From DG towards DQG, one inequality at a time: ClClN, (5e, 5o)

The model geometry is Cs, with these bond lengths in Å: N–Cl1 1.59; Cl1–Cl2 2.58. Angle: Cl2–Cl1–N 120°. H is the Coulomb Hamiltonian of 5 electrons in the 5 natural orbitals of a ²A″ CASSCF/cc-pVDZ solution, with 18 inner orbitals (14 a′, 4 a″) kept full. This finite model is defined by its integrals in double precision, and its lower bounds say nothing about the continuum.

Orbitals (Cs labels; main atomic weights):
1 (a′): σ(N–Cl1); Cl1 3p 51%, N 2p 45%
2 (a′): nonbonding; Cl2 3p 50%, N 2p 48%
3 (a″): N 2pπ
4 (a′): mixed; N 2p 45%, Cl2 3p 40%
5 (a′): σ*(N–Cl1); Cl1 3p 42%, N 2p 41%

The determinant Φ with occupations |22100⟩ and unpaired spins up lies at −973.1847 hartree. E is H's lowest doublet eigenvalue, in millihartree (mEh) from there, and −E will be called the correlation energy. Starting from the DG lower bound, how much does each short violated inequality of type Q buy?

Energy bounds are rounded outwards (lower ones down, upper ones up). The gaps and percentages that follow come from the printed numbers.

⟨H⟩ is linear in the one- and two-electron density matrices (the moments), so its minimum under conditions that every state obeys is a lower bound, here certified in interval arithmetic. The minimizing moments are called the optimum. With annihilators a, occupations n = a†a and their total N, ⟨B†B⟩ ≥ 0 for any linear combination B of monomials aa (D), a†a† (Q) or a†a (G). With S_z = S = 1/2, the sum rules are ⟨X(N↑ − 3)⟩ = ⟨X(N↓ − 2)⟩ = ⟨XS₊⟩ = 0 for X = 1 or a†a.

Full CI (35 ²A″ functions) gives a state Ψ with the leading weights |22100⟩ 0.628, |20120⟩ 0.217, |21110⟩ 0.136, |02102⟩ 0.0075, |11111⟩ 0.0041, |00122⟩ 0.0033 and occupations 1.968, 1.416, 1.000, 0.584, 0.032. Ψ proves E ≤ −157.189 and is numerically exact, so a lower bound's gap to that is its own slack. DG gives E ≥ −161.465, a gap of 2.7% of the correlation energy, and DQG gives E ≥ −160.539 (2.1%, in 0.1 s). Each step below finds a few monomials that expose a violation in the last optimum, imposes the condition on all their combinations (a small block of its matrix), and minimizes again. Progress is given as a share of the way from DG to DQG. Moments are uncertified, and those of the DG optimum include the occupations 1.962, 1.423, 0.999, 0.578, 0.037.

Step 1. The optimum violates Q on orbitals 1 [σ(N–Cl1)], 2 [nonbonding] and 4 [mixed]. Take B₁ = a†₄↑a†₄↓, B₂ = a†₂↑a†₂↓ and B₃ = a†₁↑a†₁↓.
rounded mean of | Ψ | DG
B₁†B₁ = (1−n₄↑)(1−n₄↓) = 1 − n₄↑ − n₄↓ + n₄↑n₄↓ | 0.637 | 0.641
B₂†B₂ = (1−n₂↑)(1−n₂↓) = 1 − n₂↑ − n₂↓ + n₂↑n₂↓ | 0.221 | 0.218
B₃†B₃ = (1−n₁↑)(1−n₁↓) = 1 − n₁↑ − n₁↓ + n₁↑n₁↓ | 0.013 | 0.017
B₁†B₂ = a₄↓a₄↑a†₂↑a†₂↓ = a†₂↑a†₂↓a₄↓a₄↑ | −0.375 | −0.373
B₁†B₃ = a₄↓a₄↑a†₁↑a†₁↓ = a†₁↑a†₁↓a₄↓a₄↑ | −0.001 | −0.026
B₂†B₃ = a₂↓a₂↑a†₁↑a†₁↓ = a†₁↑a†₁↓a₂↓a₂↑ | 0.001 | −0.012
For B = B₁ + 2B₂ + 2B₃, the last column gives ⟨B†B⟩ = 0.641 + 4×0.218 + 4×0.017 − 4×0.373 − 4×0.026 − 8×0.012 = −0.111, against 0.077 in Ψ. Then E ≥ −161.251, up by 0.214, and 23% of the way.

Step 2. The optimum violates Q on orbitals 1 [σ(N–Cl1)], 2 [nonbonding] and 4 [mixed]. Take B₁ = a†₂↑a†₄↓, B₂ = a†₂↓a†₄↑ and B₃ = a†₁↑a†₁↓.
rounded mean of | Ψ | after step 1
B₁†B₁ = (1−n₂↑)(1−n₄↓) = 1 − n₂↑ − n₄↓ + n₂↑n₄↓ | 0.024 | 0.025
B₂†B₂ = (1−n₂↓)(1−n₄↑) = 1 − n₂↓ − n₄↑ + n₂↓n₄↑ | 0.024 | 0.024
B₃†B₃ = (1−n₁↑)(1−n₁↓) = 1 − n₁↑ − n₁↓ + n₁↑n₁↓ | 0.013 | 0.017
B₁†B₂ = a₄↓a₂↑a†₂↓a†₄↑ = a†₂↓a†₄↑a₄↓a₂↑ | 0.022 | 0.024
B₁†B₃ = a₄↓a₂↑a†₁↑a†₁↓ = a†₁↑a†₁↓a₄↓a₂↑ | 0.000 | 0.008
B₂†B₃ = a₄↑a₂↓a†₁↑a†₁↓ = a†₁↑a†₁↓a₄↑a₂↓ | 0.000 | −0.020
For B = B₁ − B₂ − B₃, the last column gives ⟨B†B⟩ = 0.025 + 0.024 + 0.017 − 2×0.024 − 2×0.008 − 2×0.020 = −0.038, against 0.017 in Ψ. Then E ≥ −161.127, up by 0.124, and 37% of the way.

Step 3. The optimum violates Q on orbitals 1 [σ(N–Cl1)] and 3 [N 2pπ]. Take B₁ = a†₁↑a†₁↓ and B₂ = a†₃↑a†₃↓.
rounded mean of | Ψ | after step 2
B₁†B₁ = (1−n₁↑)(1−n₁↓) = 1 − n₁↑ − n₁↓ + n₁↑n₁↓ | 0.013 | 0.017
B₂†B₂ = (1−n₃↑)(1−n₃↓) = 1 − n₃↑ − n₃↓ + n₃↑n₃↓ | 0.000 | 0.001
B₁†B₂ = a₁↓a₁↑a†₃↑a†₃↓ = a†₃↑a†₃↓a₁↓a₁↑ | 0.000 | −0.014
In the last column the cross term's size exceeds the Cauchy–Schwarz limit √(0.017×0.001) = 0.004. For B = B₁ + B₂, ⟨B†B⟩ = 0.017 + 0.001 − 2×0.014 = −0.010, against 0.013 in Ψ. Then E ≥ −160.984, up by 0.143, and 52% of the way.

Step 4. The optimum violates Q on orbitals 1 [σ(N–Cl1)], 3 [N 2pπ] and 5 [σ*(N–Cl1)]. Take B₁ = a†₅↑a†₅↓, B₂ = a†₁↑a†₁↓ and B₃ = a†₃↑a†₃↓.
rounded mean of | Ψ | after step 3
B₁†B₁ = (1−n₅↑)(1−n₅↓) = 1 − n₅↑ − n₅↓ + n₅↑n₅↓ | 0.9805 | 0.9792
B₂†B₂ = (1−n₁↑)(1−n₁↓) = 1 − n₁↑ − n₁↓ + n₁↑n₁↓ | 0.0126 | 0.0169
B₃†B₃ = (1−n₃↑)(1−n₃↓) = 1 − n₃↑ − n₃↓ + n₃↑n₃↓ | 0.0000 | 0.0022
B₁†B₂ = a₅↓a₅↑a†₁↑a†₁↓ = a†₁↑a†₁↓a₅↓a₅↑ | −0.1110 | −0.1211
B₁†B₃ = a₅↓a₅↑a†₃↑a†₃↓ = a†₃↑a†₃↓a₅↓a₅↑ | 0.0000 | 0.0008
B₂†B₃ = a₁↓a₁↑a†₃↑a†₃↓ = a†₃↑a†₃↓a₁↓a₁↑ | 0.0000 | −0.0060
For B = B₁ + 6B₂ + 6B₃, the last column gives ⟨B†B⟩ = 0.9792 + 36×0.0169 + 36×0.0022 − 12×0.1211 + 12×0.0008 − 72×0.0060 = −0.2088, against 0.1021 in Ψ. Then E ≥ −160.879, up by 0.105, and 63% of the way.

Step 5. The optimum violates Q on orbitals 1 [σ(N–Cl1)], 2 [nonbonding], 4 [mixed] and 5 [σ*(N–Cl1)]. Take B₁ = a†₂↑a†₄↑ and B₂ = a†₁↑a†₅↑.
rounded mean of | Ψ | after step 4
B₁†B₁ = (1−n₂↑)(1−n₄↑) = 1 − n₂↑ − n₄↑ + n₂↑n₄↑ | 0.0008 | 0.0002
B₂†B₂ = (1−n₁↑)(1−n₅↑) = 1 − n₁↑ − n₅↑ + n₁↑n₅↑ | 0.0008 | −0.0001
B₁†B₂ = a₄↑a₂↑a†₁↑a†₅↑ = a†₁↑a†₅↑a₄↑a₂↑ | −0.0001 | −0.0023
The last column's −0.0001 for B₂ is already impossible, and the cross term makes it worse. For B = B₁ + B₂, ⟨B†B⟩ = 0.0002 − 0.0001 − 2×0.0023 = −0.0045, against 0.0014 in Ψ. Then E ≥ −160.856, up by 0.023, and 66% of the way.

Step 6. The optimum violates Q on orbitals 1 [σ(N–Cl1)], 2 [nonbonding] and 4 [mixed]. Take B₁ = a†₄↑a†₄↓, B₂ = a†₂↓a†₄↑ and B₃ = a†₁↓a†₂↑.
rounded mean of | Ψ | after step 5
B₁†B₁ = (1−n₄↑)(1−n₄↓) = 1 − n₄↑ − n₄↓ + n₄↑n₄↓ | 0.6373 | 0.6403
B₂†B₂ = (1−n₂↓)(1−n₄↑) = 1 − n₂↓ − n₄↑ + n₂↓n₄↑ | 0.0245 | 0.0239
B₃†B₃ = (1−n₁↓)(1−n₂↑) = 1 − n₁↓ − n₂↑ + n₁↓n₂↑ | 0.0061 | 0.0037
B₁†B₂ = (1 − n₄↑)a†₂↓a₄↓ | 0.1216 | 0.1230
B₁†B₃ = a₄↓a₄↑a†₁↓a†₂↑ = a†₁↓a†₂↑a₄↓a₄↑ | −0.0001 | 0.0003
B₂†B₃ = a₄↑a₂↓a†₁↓a†₂↑ = a†₁↓a†₂↑a₄↑a₂↓ | −0.0002 | −0.0024
For B = B₁ − 5B₂ − 3B₃, the last column gives ⟨B†B⟩ = 0.6403 + 25×0.0239 + 9×0.0037 − 10×0.1230 − 6×0.0003 − 30×0.0024 = −0.0327, against 0.0833 in Ψ. Then E ≥ −160.850, up by 0.006, and 66% of the way.

Step 7. The optimum violates Q on orbitals 1 [σ(N–Cl1)], 2 [nonbonding] and 4 [mixed]. Take B₁ = a†₁↑a†₂↑ and B₂ = a†₂↑a†₄↑.
rounded mean of | Ψ | after step 6
B₁†B₁ = (1−n₁↑)(1−n₂↑) = 1 − n₁↑ − n₂↑ + n₁↑n₂↑ | 0.0038 | 0.0033
B₂†B₂ = (1−n₂↑)(1−n₄↑) = 1 − n₂↑ − n₄↑ + n₂↑n₄↑ | 0.0008 | 0.0002
B₁†B₂ = (1 − n₂↑)a†₄↑a₁↑ | 0.0000 | −0.0017
In the last column the cross term's size exceeds the Cauchy–Schwarz limit √(0.0033×0.0002) = 0.0008. For B = B₁ + 2B₂, ⟨B†B⟩ = 0.0033 + 4×0.0002 − 4×0.0017 = −0.0027, against 0.0070 in Ψ. Then E ≥ −160.849, up by 0.001, and 67% of the way.

Step 8. The optimum violates Q on orbitals 2 [nonbonding] and 3 [N 2pπ]. For B = a†₂↑a†₃↑, B†B = (1−n₂↑)(1−n₃↑) = 1 − n₂↑ − n₃↑ + n₂↑n₃↑ has the mean 0.00050 in Ψ, but −0.00020 in that optimum. Then E ≥ −160.848, up by 0.001, and 67% of the way.

Step 9. The optimum violates Q on orbitals 1 [σ(N–Cl1)], 2 [nonbonding] and 4 [mixed]. Take B₁ = a†₄↑a†₄↓, B₂ = a†₂↓a†₄↑ and B₃ = a†₁↑a†₁↓.
rounded mean of | Ψ | after step 8
B₁†B₁ = (1−n₄↑)(1−n₄↓) = 1 − n₄↑ − n₄↓ + n₄↑n₄↓ | 0.63726 | 0.64044
B₂†B₂ = (1−n₂↓)(1−n₄↑) = 1 − n₂↓ − n₄↑ + n₂↓n₄↑ | 0.02448 | 0.02411
B₃†B₃ = (1−n₁↑)(1−n₁↓) = 1 − n₁↑ − n₁↓ + n₁↑n₁↓ | 0.01263 | 0.01705
B₁†B₂ = (1 − n₄↑)a†₂↓a₄↓ | 0.12158 | 0.12281
B₁†B₃ = a₄↓a₄↑a†₁↑a†₁↓ = a†₁↑a†₁↓a₄↓a₄↑ | −0.00130 | 0.00355
B₂†B₃ = a₄↑a₂↓a†₁↑a†₁↓ = a†₁↑a†₁↓a₄↑a₂↓ | −0.00017 | −0.00310
For B = B₁ − 5B₂ − B₃, the last column gives ⟨B†B⟩ = 0.64044 + 25×0.02411 + 0.01705 − 10×0.12281 − 2×0.00355 − 10×0.00310 = −0.00596, against 0.04699 in Ψ. Then E ≥ −160.848, with no visible gain.

Step 10. The optimum violates Q on orbitals 2 [nonbonding] and 4 [mixed]. Take B₁ = a†₄↑a†₄↓, B₂ = a†₂↑a†₂↓ and B₃ = a†₂↓a†₄↑.
rounded mean of | Ψ | after step 9
B₁†B₁ = (1−n₄↑)(1−n₄↓) = 1 − n₄↑ − n₄↓ + n₄↑n₄↓ | 0.63726 | 0.64041
B₂†B₂ = (1−n₂↑)(1−n₂↓) = 1 − n₂↑ − n₂↓ + n₂↑n₂↓ | 0.22095 | 0.21672
B₃†B₃ = (1−n₂↓)(1−n₄↑) = 1 − n₂↓ − n₄↑ + n₂↓n₄↑ | 0.02448 | 0.02411
B₁†B₂ = a₄↓a₄↑a†₂↑a†₂↓ = a†₂↑a†₂↓a₄↓a₄↑ | −0.37512 | −0.37198
B₁†B₃ = (1 − n₄↑)a†₂↓a₄↓ | 0.12158 | 0.12274
B₂†B₃ = (1 − n₂↓)a†₄↑a₂↑ | −0.07176 | −0.07036
For B = 7B₁ + 9B₂ − 10B₃, the last column gives ⟨B†B⟩ = 49×0.64041 + 81×0.21672 + 100×0.02411 − 126×0.37198 − 140×0.12274 + 180×0.07036 = −0.04287, against 0.20117 in Ψ. Then E ≥ −160.843, up by 0.005, and 67% of the way.

Some later steps, taken in the same way:
step | type | the block's lowest eigenvalue | E ≥ | of the way | gap over −E
15 | Q | −0.000021 | −160.836 | 68% | 2.3%
20 | Q | −0.000006 | −160.836 | 68% | 2.3%
21 | Q | −0.000003 | −160.835 | 68% | 2.3%

At step 10, withdrawing the block of step 1, 2, 3, 4, 5, 6, 7, 8, 9 or 10 would cost 0.427, 0.062, under 0.001, 0.101, 0.028, 0.004, 0.003, 0.002, 0.001 or 0.005 mEh. After step 21 the search finds nothing more to add. After step 21, the whole matrix still has an eigenvalue of −0.0055 in Q.